Order of two Bloch levels at k = (1/2, 1/2, 1/2) in a face-centred orthorhombic lattice with space group Fmmm

A particle in the infinite continuum has H = −∇² + V, with

V = 1.5 C₁ − 2.5 C₂ − C₃
C₁ = cos 2x
C₂ = cos x cos y cos z
C₃ = cos 2y

The coordinates are the phases bᵢ·r of the conventional cell's reciprocal basis, so ∇² = ∂x² + 1.5∂y² + 2∂z², with energies in units of ħ²b₁²/2m. Reciprocal vectors G = (h, j, l) have integer entries that are all even or all odd, and |G|² = h² + 1.5j² + 2l².

At Bloch vector k = (1/2, 1/2, 1/2), sector A is odd under (x, y, z) → (−x, −y, −z). Sector B is even under (−x, −y, −z). Bound their lowest levels, E_A and E_B, and Δ = E_B − E_A.

Bounds are rounded outwards (lower ones down, upper ones up), and each term in a sum's upper bound is rounded up. Percentages and bounds on Δ come from the printed numbers.

Term by term V ≥ −(1.5×1 + 2.5×1 + 1×1) = −5, and subdividing the cell proves V ≥ v = −3.03.

Sector A has symmetrized waves of kinetic energy 1.125, 3.125, 4.125, …, of which ten are needed.

function | kinetic energy t | mean square
f₁ = sin(x/2 + y/2 + z/2) | 1.125 | 1/2
f₂ = sin(3x/2 − y/2 − z/2) | 3.125 | 1/2
f₃ = sin(x/2 − 3y/2 + z/2) | 4.125 | 1/2
f₄ = sin(x/2 + y/2 − 3z/2) | 5.125 | 1/2
f₅ = sin(3x/2 + 3y/2 − z/2) | 6.125 | 1/2
f₆ = sin(5x/2 + y/2 + z/2) | 7.125 | 1/2
f₇ = sin(3x/2 − y/2 + 3z/2) | 7.125 | 1/2
f₈ = sin(x/2 − 3y/2 − 3z/2) | 8.125 | 1/2
f₉ = sin(3x/2 + 3y/2 + 3z/2) | 10.125 | 1/2
f₁₀ = sin(x/2 + 5y/2 + z/2) | 10.125 | 1/2

C₁f₁ = −(1/2) f₂ + (1/2) f₆
C₂f₁ = −(1/8) f₁ + (1/8) f₂ − (1/8) f₃ − (1/8) f₄ + (1/8) f₅ + (1/8) f₇ − (1/8) f₈ + (1/8) f₉
C₃f₁ = (1/2) f₃ + (1/2) f₁₀
Vf₁ = 0.3125 f₁ − 1.0625 f₂ − 0.1875 f₃ + 0.3125 f₄ − 0.3125 f₅ + 0.75 f₆ − 0.3125 f₇ + 0.3125 f₈ − 0.3125 f₉ − 0.5 f₁₀

So f₁ has energy θ = 1.125 + 0.3125 = 1.4375, and squared couplings (after normalization) w₂ = 1.0625² = 289/256, w₃ = 0.1875² = 9/256, w₄ = 0.3125² = 25/256, w₅ = 0.3125² = 25/256, w₆ = 0.75² = 0.5625, w₇ = 0.3125² = 25/256, w₈ = 0.3125² = 25/256, w₉ = 0.3125² = 25/256 and w₁₀ = 0.5² = 0.25. W = V − v is nonnegative with mean 3.3425 in f₁, so Cauchy–Schwarz gives W ≥ |Wf₁⟩⟨Wf₁|/⟨f₁, Wf₁⟩ (Aronszajn). This rank-one term lifts the lowest level of −∇² + v from −1.905 to at least E, for any E between that and the next level, 0.095, at which Σ w/(t + v − E) ≤ 3.3425²/(E + 1.905) − 3.3425. At E = −0.27 the left side is (289/256)/0.365 + (9/256)/1.365 + (25/256)/2.365 + (25/256)/3.365 + (169/256)/4.365 + (25/256)/5.365 + (89/256)/7.365 ≤ 3.093 + 0.026 + 0.042 + 0.030 + 0.152 + 0.019 + 0.048 = 3.410 and the right is at least 3.49, so E_A ≥ −0.27. V averages 0 in f₂, so f₁ + u f₂ has energy (1.4375 − 2.125 u + 3.125 u²)/(1 + u²), and u = 0.48 gives E_A ≤ 0.93.

Sector B starts at t = 1.125, 3.125, 4.125, …, of which ten are needed.

function | t | mean square
g₁ = cos(x/2 + y/2 + z/2) | 1.125 | 1/2
g₂ = cos(3x/2 − y/2 − z/2) | 3.125 | 1/2
g₃ = cos(x/2 − 3y/2 + z/2) | 4.125 | 1/2
g₄ = cos(x/2 + y/2 − 3z/2) | 5.125 | 1/2
g₅ = cos(3x/2 + 3y/2 − z/2) | 6.125 | 1/2
g₆ = cos(5x/2 + y/2 + z/2) | 7.125 | 1/2
g₇ = cos(3x/2 − y/2 + 3z/2) | 7.125 | 1/2
g₈ = cos(x/2 − 3y/2 − 3z/2) | 8.125 | 1/2
g₉ = cos(3x/2 + 3y/2 + 3z/2) | 10.125 | 1/2
g₁₀ = cos(x/2 + 5y/2 + z/2) | 10.125 | 1/2

C₁g₁ = (1/2) g₂ + (1/2) g₆
C₂g₁ = (1/8) g₁ + (1/8) g₂ + (1/8) g₃ + (1/8) g₄ + (1/8) g₅ + (1/8) g₇ + (1/8) g₈ + (1/8) g₉
C₃g₁ = (1/2) g₃ + (1/2) g₁₀
Vg₁ = −0.3125 g₁ + 0.4375 g₂ − 0.8125 g₃ − 0.3125 g₄ − 0.3125 g₅ + 0.75 g₆ − 0.3125 g₇ − 0.3125 g₈ − 0.3125 g₉ − 0.5 g₁₀

Here θ = 1.125 − 0.3125 = 0.8125, and w₂ = 0.4375² = 49/256, w₃ = 0.8125² = 169/256, w₄ = 0.3125² = 25/256, w₅ = 0.3125² = 25/256, w₆ = 0.75² = 0.5625, w₇ = 0.3125² = 25/256, w₈ = 0.3125² = 25/256, w₉ = 0.3125² = 25/256 and w₁₀ = 0.5² = 0.25. Now W has mean 2.7175, and E = −0.18 lies between −1.905 and 0.095. The sum is (49/256)/0.275 + (169/256)/1.275 + (25/256)/2.275 + (25/256)/3.275 + (169/256)/4.275 + (25/256)/5.275 + (89/256)/7.275 ≤ 0.697 + 0.518 + 0.043 + 0.030 + 0.155 + 0.019 + 0.048 = 1.510, against 2.7175²/1.725 − 2.7175 ≥ 1.563, so E_B ≥ −0.18. V averages 0 in g₃, so g₁ + u g₃ has energy (0.8125 − 1.625 u + 4.125 u²)/(1 + u²), and u = 0.23 gives E_B ≤ 0.63.

So far −1.11 ≤ Δ ≤ 0.9, which leaves the order open. Now let P project on a sector's n functions of least kinetic energy, listed above or not. Ritz's upper bound ignores the rest. Schur's lower bound keeps the couplings to them, but lowers V to −3.03 among them. Aronszajn's lowers W = V + 3.03 ≥ 0 to WP(PWP)⁻¹PW, and also bounds the second level, which Temple's inequality needs.

sector | n | Ritz (upper) | Schur | Aronszajn | Temple | (upper − best lower)/splitting | time
A | 1 | 1.44 | −0.57 | −0.27 | no bound | 512% | 4 ms
A | 3 | 0.90 | 0.56 | 0.61 | −0.18 | 87% | 4 ms
A | 7 | 0.778 | 0.701 | 0.705 | 0.535 | 22% | 5 ms
A | 17 | 0.7236 | 0.7208 | 0.7209 | 0.7075 | 0.81% | 6 ms
A | 41 | 0.721411 | 0.721331 | 0.721333 | 0.720536 | 0.023% | 9 ms
A | 93 | 0.72133927 | 0.72133902 | 0.72133903 | 0.72133491 | 7.2×10⁻⁵% | 23 ms
B | 1 | 0.82 | −0.36 | −0.17 | no bound | 296% | 5 ms
B | 3 | 0.58 | 0.24 | 0.28 | −0.37 | 90% | 5 ms
B | 7 | 0.450 | 0.360 | 0.366 | 0.191 | 25% | 5 ms
B | 17 | 0.3902 | 0.3864 | 0.3865 | 0.3670 | 1.1% | 6 ms
B | 41 | 0.387101 | 0.387038 | 0.387039 | 0.386399 | 0.019% | 8 ms
B | 93 | 0.38704482 | 0.38704436 | 0.38704436 | 0.38703652 | 0.00014% | 22 ms

Hence −0.33429491 ≤ Δ ≤ −0.33429421, and B is lower. Among all the levels at this k (uncertified), E_A is band 2 and E_B is band 1.

First-order perturbation theory gives Δ = −0.625. Second order gives 1.4375 − (289/256)/2 − (9/256)/3 − (25/256)/4 − (25/256)/5 − (169/256)/6 − (25/256)/7 − (89/256)/9 ≈ 0.655 for A, which is provably too low, by about 20% of |Δ|. For B it gives 0.8125 − (49/256)/2 − (169/256)/3 − (25/256)/4 − (25/256)/5 − (169/256)/6 − (25/256)/7 − (89/256)/9 ≈ 0.290, which is provably too low, by about 29% of |Δ|.

Against E_A ≈ 0.7213, at n = 7 the Ritz value, 0.7776, is 0.0563 too high and the Schur bound, 0.7010, is 0.0203 too low. The omitted part of the state has mean kinetic energy 11 and mean potential −0.6 (uncertified), where the bound assumes −3.03. Giving every omitted function the least of their kinetic energies, 8.125, makes the Schur bound 0.6505, which multiplies its error by 3.5. Using the floor −5 instead makes the Schur bound 0.6697, which multiplies its error by 2.5.